Grand potential of free fermions on the king's-move lattice at T = 1

The infinite king's-move lattice has a site at each integer (r₁,r₂). Bonds join sites that differ by (1,0), (0,1), (1,−1) or (1,1). Spinless fermions hop with the one-particle matrix h, whose elements are −1 on every bond, with site energies −1 measured from the chemical potential. With Boltzmann's constant 1, bound W = −1/2 − T ln 2 − Ω, where Ω is the grand potential per site.

Bounds are rounded outwards (lower ones down, upper ones up), and the gaps between them come from the printed numbers.

Over h's eigenvalues ε, Ω = ⟨ε⟩/2 − T⟨ln 2cosh(ε/2T)⟩. So W is the mean of g(x) = ln cosh((1/2)√x) over the spectrum of x = h². As a sum of T ln(1 + x/ν²) over Matsubara frequencies ν, g has derivatives of alternating sign. The largest absolute row sum of h is 9, so x ≤ 81.

Summing the squares in a row of hᵏ gives the diagonal of h²ᵏ.
h²: 9×1² = 9; h⁴: 9² + 4×6² + 4×4² + 4×3² + 8×2² + 4×1² = 361; h⁶: 49² + 4×42² + 4×36² + 4×21² + 8×18² + 4×9² + 4×7² + 8×6² + 8×3² + 4×1² = 19881; h⁸: 361² + 4×304² + 4×256² + 4×190² + 8×160² + 4×100² + 4×76² + 8×64² + 8×40² + 4×19² + 12×16² + 8×10² + 8×4² + 4×1² = 1225449.

For k = 0, 1, …, the moments mₖ = ⟨xᵏ⟩ begin 1, 9, 361, 19881, 1225449, 80156209, 5444816521, 379735715529. The means of (81 − x)xᵏ begin 72, 368, 9360, 384912, 19105160, 1047836408.

A Gauss, Radau or Lobatto rule replaces the spectrum by a few weighted nodes with the same moments up to order K, fixing none, one or both ends of x's range as nodes. The others are the roots of a polynomial that is orthogonal under the weight which vanishes at those ends. The rule integrates a Hermite interpolant of g, whose remainder has one sign, so rules with a node at 0 give lower bounds and the others upper bounds.
K = 1: Lobatto gives (8/9) g(0) + (1/9) g(81), so W ≥ 0.422.
   Gauss gives g(9), so W ≤ 0.856.
K = 2: Radau gives (280/361) g(0) + (81/361) g(361/9), so W ≥ 0.555.
   Radau gives (648/683) g(46/9) + (35/683) g(81) ≈ 0.50894 + 0.19509, so W ≤ 0.705.
K = 3: Lobatto gives 0.7103 g(0) + 0.26039 g(585/23) + 0.029348 g(81) ≈ 0 + 0.4778 + 0.1117, so W ≥ 0.589.
   Gauss, from the roots of 5x² − 297x + 868, gives 0.88884 g(3.0825) + 0.11116 g(56.317) ≈ 0.306 + 0.340, so W ≤ 0.646.
K = 4: Radau, from the roots of 1519x² − 120375x + 1472904, gives 0.6368 g(0) + 0.29167 g(15.121) + 0.07157 g(64.12) ≈ 0 + 0.3708 + 0.2370, so W ≥ 0.607.
   Radau, from the roots of 4207x² − 189603x + 422172, gives 0.8528 g(2.349) + 0.12868 g(42.719) + 0.01851 g(81) ≈ 0.2292 + 0.3315 + 0.0705, so W ≤ 0.632.
K = 5: Lobatto, from the roots of 422172x² − 26780645x + 239586327, gives 0.5847 g(0) + 0.31607 g(10.777) + 0.08630 g(52.66) + 0.01295 g(81) ≈ 0 + 0.3114 + 0.2534 + 0.0493, so W ≥ 0.614.
   Gauss, from the roots of 468944x³ − 47319475x² + 1058065119x − 1763331260, gives 0.8134 g(1.811) + 0.13753 g(30.102) + 0.04910 g(68.99) ≈ 0.172 + 0.283 + 0.170, so W ≤ 0.625.

Gaps are relative to the last row's midpoint, W ≈ 0.619, and some odd K are skipped.
K | W ≥ | W ≤ | gap/W
6 | 0.6170 | 0.6215 | 0.73%
7 | 0.6181 | 0.6202 | 0.34%
8 | 0.61867 | 0.61957 | 0.15%
10 | 0.61898 | 0.61918 | 0.032%
12 | 0.619053 | 0.619095 | 0.0068%
14 | 0.6190700 | 0.6190792 | 0.0015%
16 | 0.6190735 | 0.6190757 | 0.00036%
18 | 0.61907434 | 0.61907482 | 7.8×10⁻⁵%
These rules and 20 exact moments took 0.2 s. The high-temperature series begins 9/8 − 361/192 + 2209/320 − 2314737/71680 ≈ −26.14, with growing terms. Over a range of T, K = 8 gives:
T | W ≥ | W ≤
4 | 0.257124 | 0.257125
2 | 0.431358 | 0.431363
1 | 0.61867 | 0.61957
1/2 | 0.769 | 0.785
1/4 | 0.859 | 0.917

Now reverse the hopping's sign on the (1,−1) and (1,1) bonds.
h²: 9×1² = 9; h⁴: 9² + 4×3² + 12×2² + 4×1² = 169; h⁶: 4×24² + 4×18² + 4×7² + 16×6² + 16×3² + 5×1² = 4521.
The moments become 1, 9, 169, 4521, 147561, 5424049, …, first differing at m₂. With the same K for both models, it takes K = 2 to prove that this lowers Ω, by W ≥ 0.712 against the old bound, W ≤ 0.705.